Closed-form bounds for the Heawood graph in the Hubbard model

The 14 sites have one orbital each, and the 21 bonds are 1–2–…–14, 1–6, 1–14, 2–11, 3–8, 4–13, 5–10, 7–12 and 9–14. The Hamiltonian is H = −t Σ hᵢⱼ + U Σ nᵢ↑nᵢ↓, where hᵢⱼ = Σσ (c†ᵢσ cⱼσ + h.c.) hops along a bond. Here t = 1 and U = 8, so energies are in units of t.

We bracket E₀, the lowest energy of this finite lattice model with 14 electrons, from the bond graph and its spectrum. Working figures are rounded, while bounds come from interval arithmetic.

Bounds are rounded outwards (lower ones down, upper ones up), and working figures to the nearest. Gaps and percentages come from the printed bounds, and a percentage after “at least” is rounded down.

The graph is bipartite, with the seven sites 1, 3, 5, 7, 9, 11 and 13 on one sublattice and seven on the other, so by Lieb's theorem the ground state has spin 0. Its adjacency matrix A has no zero eigenvalues, and the eigenvalues are ±x, where y = x² solves y⁷ − 21y⁶ + 168y⁵ − 700y⁴ + 1680y³ − 2352y² + 1792y − 576 = 0. So x = 3 and 1.41421 (six times). Dropping the repulsion gives E₀ ≥ −2Σx ≥ −22.971.

Langer and Mattis's bound splits H − 28 by spin, into two copies of Tσ + 2Σsᵢ(nᵢσ − ½), where Tσ is one spin's hopping and sᵢ = 2nᵢ,−σ − 1 = ±1 is conserved. With s the diagonal matrix of those signs, each is at least −½tr√(A² + 4 − 2(As + sA)). Changing sign on one sublattice reverses only the last term, so by concavity it can be dropped:
E₀ ≥ 28 − tr√(A² + 4) ≈ 28 − 2(3.60555 + 6×2.44949) = −8.60498, and the certified bound is E₀ ≥ −8.605.

Counting closed walks avoids the eigenvalues. From tr A² = 42, Jensen's inequality gives E₀ ≥ 28 − 14√(3 + 4) ≥ −9.041. The graph has 21 bonds, 42 two-bond paths, 84 three-bond paths, 14 three-armed stars and 28 6-cycles, so tr A⁴ = 2×21 + 4×42 = 210 and tr A⁶ = 2×21 + 12×42 + 6×84 + 12×14 + 12×28 = 1554. The Gauss rule with these moments of y = x² has nodes at the roots of y² − 11y + 18, 2.000 and 9.000, with weights 12.000 and 2.000. It can only overestimate √(y + 4), whose fourth derivative is negative, so E₀ ≥ −8.605, which recovers 100% of the 0.436 that Jensen lost at these digits.

For upper bounds, let the two spins fill the negative levels of −A with opposite staggered potentials ±Δ. At Δ = 3.6, with ω = √(x² + Δ²), each eigenvalue ±x contributes −x²/ω to the hopping energy and Δ/ω to the total staggered moment.

x | eigenvalues | ω | x²/ω | Δ/ω
3.00000 | 2 | 4.68615 | 1.92055 | 0.76822
1.41421 | 12 | 3.86781 | 0.51709 | 0.93076

The hopping energy is −10.04618, and the moment per site is m = 0.907540. Each site's double occupancy is (1 − mᵢ²)/4, and uneven moments only lower the total, so this spin-density wave's repulsion is at most 28(1 − m²) ≈ 4.93839, and E₀ ≤ −5.107.

A product of singlets puts the two-electron ground state on 1–6, 2–11, 3–8, 4–13, 5–10, 7–12 and 9–14 (4 − √20 = −0.4721 each). The other 14 bonds average to zero, so E₀ ≤ −3.304.

With the spin-density wave, −8.605 ≤ E₀ ≤ −5.107, a gap of 68% of that state's binding energy from separate sites. A matrix-product state of bond dimension 200 reaches −6.145, so at least 29% of that gap is on the upper side. Redoing the closed-form constructions at other U, with Δ retuned (to 0, the free determinant, for U ≤ 2), gives:

U | E₀ ≥ | ≤ spin-density wave | ≤ product of singlets | gap to the best of these
0.5 | −21.292 | −21.220 | −12.358 | 0.34%
1 | −19.755 | −19.470 | −10.930 | 1.5%
2 | −17.083 | −15.970 | −8.652 | 7.0%
4 | −13.110 | −9.679 | −5.798 | 35%
16 | −4.912 | −2.605 | −1.723 | 89%